Lehmann's and Ritz's bounds from two functions for a particle on the 4-sphere

(a) A particle on the unit 4-sphere has H = −∇² + V with V = −cos²θ + cos³θ (ħ²/2m = 1), where θ is the angle from a pole. E₀ < E₁ < … are its levels among functions of θ alone. Enclose E₀ and E₁ with 2 × 2 matrices.
(b) As in (a), with V = −cos²θ + 4 cos³θ.

Bounds, including those on roots, are rounded outwards (lower ones down, upper ones up). Percentage gaps come from the rounded numbers as printed.

(a) Here ∇²ψ = ψ″ + 3ψ′ cot θ, with weight sin³θ. With c = cos θ ∈ [−1, 1], V = c³ − c².

Without V, level n is n(n + 3). Since
  V + 2 = c³ − c² + 2 = (c + 1)[(c − 1)² + 1] ≥ 0
min–max gives E₂ ≥ 10 − 2 = 8.

Put K = H − 8, and take χ₁ = 1 and χ₂ = c. Then Kχ₁ = c³ − c² − 8 and Kχ₂ = c⁴ − c³ − 4c. Averaging over the normalized measure, ⟨cⁿ⁺²⟩/⟨cⁿ⟩ = (n + 1)/(n + 5) and odd moments vanish, so ⟨c²⟩ = 1/5, ⟨c⁴⟩ = 3/35, ⟨c⁶⟩ = 1/21 and ⟨c⁸⟩ = 1/33. Then
  A₁₁ = (χ₁, Kχ₁) = ⟨c³ − c² − 8⟩ = −1/5 − 8 = −41/5
  A₁₂ = (χ₁, Kχ₂) = ⟨c⁴ − c³ − 4c⟩ = 3/35
  A₂₂ = (χ₂, Kχ₂) = ⟨c⁵ − c⁴ − 4c²⟩ = −3/35 − 4/5 = −31/35
  B₁₁ = (Kχ₁, Kχ₁) = ⟨c⁶ − 2c⁵ + c⁴ − 16c³ + 16c² + 64⟩ = 1/21 + 3/35 + 16/5 + 64 = 202/3
  B₁₂ = (Kχ₁, Kχ₂) = ⟨c⁷ − 2c⁶ + c⁵ − 12c⁴ + 12c³ + 32c⟩ = −2/21 − 36/35 = −118/105
  B₂₂ = (Kχ₂, Kχ₂) = ⟨c⁸ − 2c⁷ + c⁶ − 8c⁵ + 8c⁴ + 16c²⟩ = 1/33 + 1/21 + 24/35 + 16/5 = 218/55
and the overlaps are S = [[1, 0], [0, 1/5]]. A is negative definite, with determinant 8888/1225.

Write E = 8 − s. Ritz's det(A + sS) = 0 is 245s² − 3094s + 8888 = 0, with roots of at least 8.2097 and 4.4188. Lehmann's det(B + sA) = 0 is 109989s² − 1393863s + 4026662 = 0, with roots of at most 8.2179 and 4.4549. The latter is Ritz's method for 1/K on the vectors Kχ, and gives lower bounds on E₀ and E₁, since K has no third negative level.

So −0.2179 ≤ E₀ ≤ −0.2097 and 3.5451 ≤ E₁ ≤ 3.5812, gaps of 0.22% and 0.96% of the numerical spacing. The uncertified numerical values are −0.21602 and 3.56029.

(b) With c = cos θ ∈ [−1, 1], V = 4c³ − c².

Without V, level n is n(n + 3). Since
  V + 5 = 4c³ − c² + 5 = (c + 1)[4(c − 5/8)² + 55/16] ≥ 0
min–max gives E₂ ≥ 10 − 5 = 5.

Put K = H − 5, and take χ₁ = 1 and χ₂ = c. Then Kχ₁ = 4c³ − c² − 5 and Kχ₂ = 4c⁴ − c³ − c. Averaging over the normalized measure, ⟨cⁿ⁺²⟩/⟨cⁿ⟩ = (n + 1)/(n + 5) and odd moments vanish, so ⟨c²⟩ = 1/5, ⟨c⁴⟩ = 3/35, ⟨c⁶⟩ = 1/21 and ⟨c⁸⟩ = 1/33. Then
  A₁₁ = (χ₁, Kχ₁) = ⟨4c³ − c² − 5⟩ = −1/5 − 5 = −26/5
  A₁₂ = (χ₁, Kχ₂) = ⟨4c⁴ − c³ − c⟩ = 12/35
  A₂₂ = (χ₂, Kχ₂) = ⟨4c⁵ − c⁴ − c²⟩ = −3/35 − 1/5 = −2/7
  B₁₁ = (Kχ₁, Kχ₁) = ⟨16c⁶ − 8c⁵ + c⁴ − 40c³ + 10c² + 25⟩ = 16/21 + 3/35 + 2 + 25 = 2924/105
  B₁₂ = (Kχ₁, Kχ₂) = ⟨16c⁷ − 8c⁶ + c⁵ − 24c⁴ + 6c³ + 5c⟩ = −8/21 − 72/35 = −256/105
  B₂₂ = (Kχ₂, Kχ₂) = ⟨16c⁸ − 8c⁷ + c⁶ − 8c⁵ + 2c⁴ + c²⟩ = 16/33 + 1/21 + 6/35 + 1/5 = 348/385
and the overlaps are S = [[1, 0], [0, 1/5]]. A is negative definite, with determinant 1676/1225.

Write E = 5 − s. Ritz's det(A + sS) = 0 is 245s² − 1624s + 1676 = 0, with roots of at least 5.349 and 1.278. Lehmann's det(B + sA) = 0 is 41481s² − 333048s + 582940 = 0, with roots of at most 5.451 and 2.579.

So −0.451 ≤ E₀ ≤ −0.349 and 2.421 ≤ E₁ ≤ 3.722, gaps of 2.7% and 34% of the numerical spacing. The uncertified numerical values are −0.3878 and 3.4574.